Lowest level of a polyomino of 16 squares with free and hard walls

· A · · B ·
· C D E F ·
· G H I J K
L M N O · ·
· · · P · ·

In the union of these 16 unit squares, a particle has the energy ∫|∇ψ|² + ∮αψ², so that ∂ψ/∂n + αψ = 0 on the boundary. Here α = ∞ (hard, ψ = 0) along the bottom of P and the right of BF; and α = 0 (free, or Neumann) on every other wall. Bound the lowest eigenvalue λ, in the continuum. Which shared edges matter most to the lower bound?

Bounds are rounded outwards (lower ones down, upper ones up). Gaps and losses come from the printed bounds.

Along a straight run of squares, the energy per unit probability is at least the lowest level of an interval with the same length and end coefficients.

direction | runs | length | α at the ends | level ≥
along x | A, P | 1 | 0, 0 | 0
along x | B | 1 | 0, ∞ | 2.467
along x | CDEF | 4 | 0, ∞ | 0.154
along x | GHIJK | 5 | 0, 0 | 0
along x | LMNO | 4 | 0, 0 | 0
along y | ACGM | 4 | 0, 0 | 0
along y | BFJ, DHN | 3 | 0, 0 | 0
along y | EIOP | 4 | 0, ∞ | 0.154
along y | K, L | 1 | 0, 0 | 0

No square's two runs are cheaper than A's, so slicing gives only λ ≥ 0.

From above, try a piecewise bilinear ψ with these corner values:

 · 18 18  ·  1  0  ·
 · 17 16 11  4  0  ·
 · 16 15 11  6  0  2
18 17 14 11  7  3  1
18 17 14  8  6  ·  ·
 ·  ·  ·  0  0  ·  ·

Summed over A to P, ∫|∇ψ|² = (16 + 60 + 12 + 124 + 226 + 160 + 28 + 76 + 124 + 178 + 22 + 6 + 54 + 144 + 82 + 304)/6 = 808/3 and ∫ψ² = (10720 + 84 + 9222 + 6382 + 2416 + 304 + 8662 + 5890 + 2818 + 664 + 88 + 11028 + 8676 + 5040 + 2344 + 592)/36 = 37465/18. So λ ≤ 4848/37465 ≤ 0.1295.

Hersch's method gives each shared edge its own number p, and adds p∫ψ² over that edge to the energy on one side and −p∫ψ² on the other, which changes nothing in total. Each square then separates into intervals with these Robin coefficients at their ends (α at walls), and λ is at least the lowest square's level. The table gives each interval's two coefficients and its ground state, with rounded constants and coordinates measured within the square, and adds up the exact levels, each rounded down.

square | x ends: ground state | y ends: ground state | level ≥
A | (0, 0): 1 | (0.1, 0): cos(0.311(1−y)) | 0.096
B | (0, ∞): cos(πx/2) | (−1.4, 0): cosh(1.54(1−y)) | 2.467 − 2.360 = 0.107
C | (0, 0.18): cos(0.412x) | (0.04, −0.1): cosh(0.256y + 0.16) | 0.169 − 0.066 = 0.103
D | (−0.18, 0.33): cos(0.294x + 0.55) | (0.02, 0): cos(0.141(1−y)) | 0.086 + 0.019 = 0.105
E | (−0.33, 0.83): sin(0.440(1−x) + 0.49) | (−0.09, 0): cosh(0.305(1−y)) | 0.193 − 0.093 = 0.100
F | (−0.83, ∞): sin(0.702(1−x)) | (−0.77, 1.4): sinh(0.610(1−y) + 0.47) | 0.492 − 0.372 = 0.120
G | (0, 0.17): cos(0.401x) | (−0.02, −0.04): cosh(0.246y − 0.082) | 0.160 − 0.061 = 0.099
H | (−0.17, 0.29): cos(0.261x + 0.58) | (0.06, −0.02): cos(0.196y − 0.30) | 0.067 + 0.038 = 0.105
I | (−0.29, 0.37): sinh(0.163(1−x) + 0.47) | (0.04, 0.09): cos(0.358y − 0.11) | −0.027 + 0.128 = 0.101
J | (−0.37, −0.1): cosh(0.714(1−x) − 0.14) | (0, 0.77): cos(0.779y) | −0.511 + 0.607 = 0.096
K | (0.1, 0): cos(0.311(1−x)) | (0, 0): 1 | 0.096
L | (0, 0.1): cos(0.311x) | (0, 0): 1 | 0.096
M | (−0.1, 0.2): cos(0.278x + 0.35) | (0, 0.02): cos(0.141y) | 0.077 + 0.019 = 0.096
N | (−0.2, 0.48): cos(0.410x + 0.45) | (0, −0.06): cosh(0.247y) | 0.168 − 0.062 = 0.106
O | (−0.48, 0): cosh(0.753(1−x)) | (0.96, −0.04): cos(0.817y − 0.87) | −0.568 + 0.667 = 0.099
P | (0, 0): 1 | (∞, −0.96): sin(0.345y) | 0.119

Hence λ ≥ 0.096, set by A, J, K, L and M. Subdividing tightens this. Each row below uses the optimal p on its grid for the lower bound, and Rayleigh–Ritz with piecewise biquadratic functions for the upper one. Graded parts grow as 1:3:5:… from both ends.

parts per side | numbers p | functions | lower | upper | gap/upper | time
1 | 20 | 81 | 0.101 | 0.119 | 15% | 7 ms
2 equal | 104 | 291 | 0.1074 | 0.1173 | 8.4% | 10 ms
4 graded | 464 | 1095 | 0.1118 | 0.1158 | 3.5% | 30 ms
8 graded | 1952 | 4239 | 0.1136 | 0.1152 | 1.4% | 0.1 s
16 graded | 8000 | 16671 | 0.11435 | 0.11495 | 0.52% | 0.6 s

The undivided squares give 0.1010 with optimal p. Here one edge at a time is held at p = 0, a plain Neumann cut, and the others are re-optimized.

edge | size of its best p | λ ≥ | loss
A–C or J–K or L–M | 0.10 | 0 | 0.1010
O–P | 0.97 | 0.0640 | 0.0370
E–F | 0.83 | 0.0778 | 0.0232
N–O | 0.48 | 0.0808 | 0.0202
F–J | 0.77 | 0.0832 | 0.0178
D–E | 0.33 | 0.0869 | 0.0141
M–N | 0.20 | 0.0918 | 0.0092
C–D | 0.19 | 0.0920 | 0.0090
I–J | 0.37 | 0.0927 | 0.0083
H–I | 0.29 | 0.0940 | 0.0070
B–F | 1.40 | 0.0954 | 0.0056
G–H | 0.17 | 0.0968 | 0.0042
E–I | 0.09 | 0.1005 | 0.0005
H–N | 0.06 | 0.1006 | 0.0004

No other edge costs more than the last row. The largest p, 1.40 at B–F, isn't the most needed: its two squares hold 0.6% of the best trial state, and those of A–C hold 26%.